10 repelling beads joined by 15 springs

Classical beads a to j move in three dimensions. Each of the springs ab, af, bc, bi, bj, cd, ch, de, di, dj, ef, fg, gh, hi, hj has the energy r²/2, and each of the 45 pairs of beads adds −ln r, r being their distance. Springs can cross. Enclose the lowest energy E₀.

Bounds are rounded outwards (lower ones down, upper ones up), the best c down, and energies in other dimensions up. Unless stated otherwise, gaps come from the printed bounds, and shares of the gap are rounded so that they add up.

For any w > 0, −ln r ≥ m(w) − wr²/2 with m = (1 + ln w)/2, and equality at w = 1/r². Giving each pair a weight w leaves Σ m(w) plus a quadratic form in the positions, with the matrix Ω = L − L(w), where L is the springs' graph Laplacian and L(w) that of the weights. So Ω ⪰ 0 proves E₀ ≥ Σ m(w).

Equal weights. The degrees are 2, 4, 3, 4, 2, 3, 2, 4, 3, 3, and det(λ − L) = λ(λ − 3)²(λ² − 6λ + 7)²(λ³ − 12λ² + 40λ − 30). Its lowest nonzero root, 1.054, must cover the eigenvalue 10w of L(w), so w = 0.1054 and E₀ ≥ −28.13.

Paths. There are 15, 21, 9 pairs at graph distances D = 1, 2, 3. Try w = c/D². By Cauchy–Schwarz a pair's r² is at most D times the sum of r² along a shortest path, so it loads each spring there by c/D, shared equally among such paths. The loads, divided by c, are
ab de gh: 1 + 4/2 + 3/3 = 4
af ef fg: 1 + 3/2 + 2/3 = 3.1667
bc bi bj cd ch di dj hi hj: 1 + (7/3)/2 + (4/3)/3 = 2.6111
Loads up to 1 keep Ω ⪰ 0, so c ≈ 0.2500. The unrounded c gives m ≈ −0.1931, −0.8863, −1.2918 and E₀ ≥ −33.14. Testing Ω directly allows c = 0.3797, for −23.74.

Free weights. E is convex in the Gram matrix of the beads, so its minimum in 9 dimensions is easy to find, and its unrounded distances give the best w, here rounded down.
pairs | D | r | w | m | r in 3D
ab de gh | 1 | 2.241 | 0.199 | −0.3072 | 2.25
af ef fg | 1 | 1.777 | 0.316 | −0.0760 | 1.76
bc bi bj cd ch di dj hi hj | 1 | 1.508 | 0.439 | 0.0884 | 1.21–1.98
ac ai aj ce cg ei ej gi gj | 2 | 3.321 | 0.0906 | −0.7007 | 3.23–3.75
ae ag eg | 2 | 2.734 | 0.133 | −0.5087 | 2.70
bd bh dh | 2 | 1.863 | 0.288 | −0.1224 | 1.85
bf df fh | 2 | 3.186 | 0.0984 | −0.6594 | 3.19
ci cj ij | 2 | 1.498 | 0.445 | 0.0952 | 1.33
ad ah be bg dg eh | 3 | 3.180 | 0.0988 | −0.6573 | 3.17
cf fi fj | 3 | 3.709 | 0.0726 | −0.8114 | 3.83
Ω has the diagonal 0.75, 1.612, 0.449, 1.612, 0.75, 1.539, 0.75, 1.612, 0.449, 0.449, and exact elimination finds only the positive pivots 0.750, 0.756, 0.153, 0.675, 0.01, 0.01, 0.005, 0.008, 0.002. So E₀ ≥ −16.63. Weights of 14 digits (<0.01 s) give −16.60, and with the best of 150 descents in 3D,
−16.60 ≤ E₀ ≤ −15.93.

Relative to the spring energy, which the virial theorem fixes at 22.5, the gap is 54% with equal weights, 76% with paths, 35% with the best c and 3.0% with free weights. The relaxed optimum spans 5 dimensions (numerically), with Σx² = 18.4, 5.47, 5.47, 1.12, 1.12 along its principal axes. The trial has Σx² = 19.7, 6.24, 6.24. Of the gap, from unrounded values, 5.5% is the quadratic form Ω, and the tangents lose 94.5%, led by the rows of bc (80.0%), ac (7.9%) and ci (6.0%). The best energies found in 1D (−3.42) and in 2D (−13.81) obey the same bound.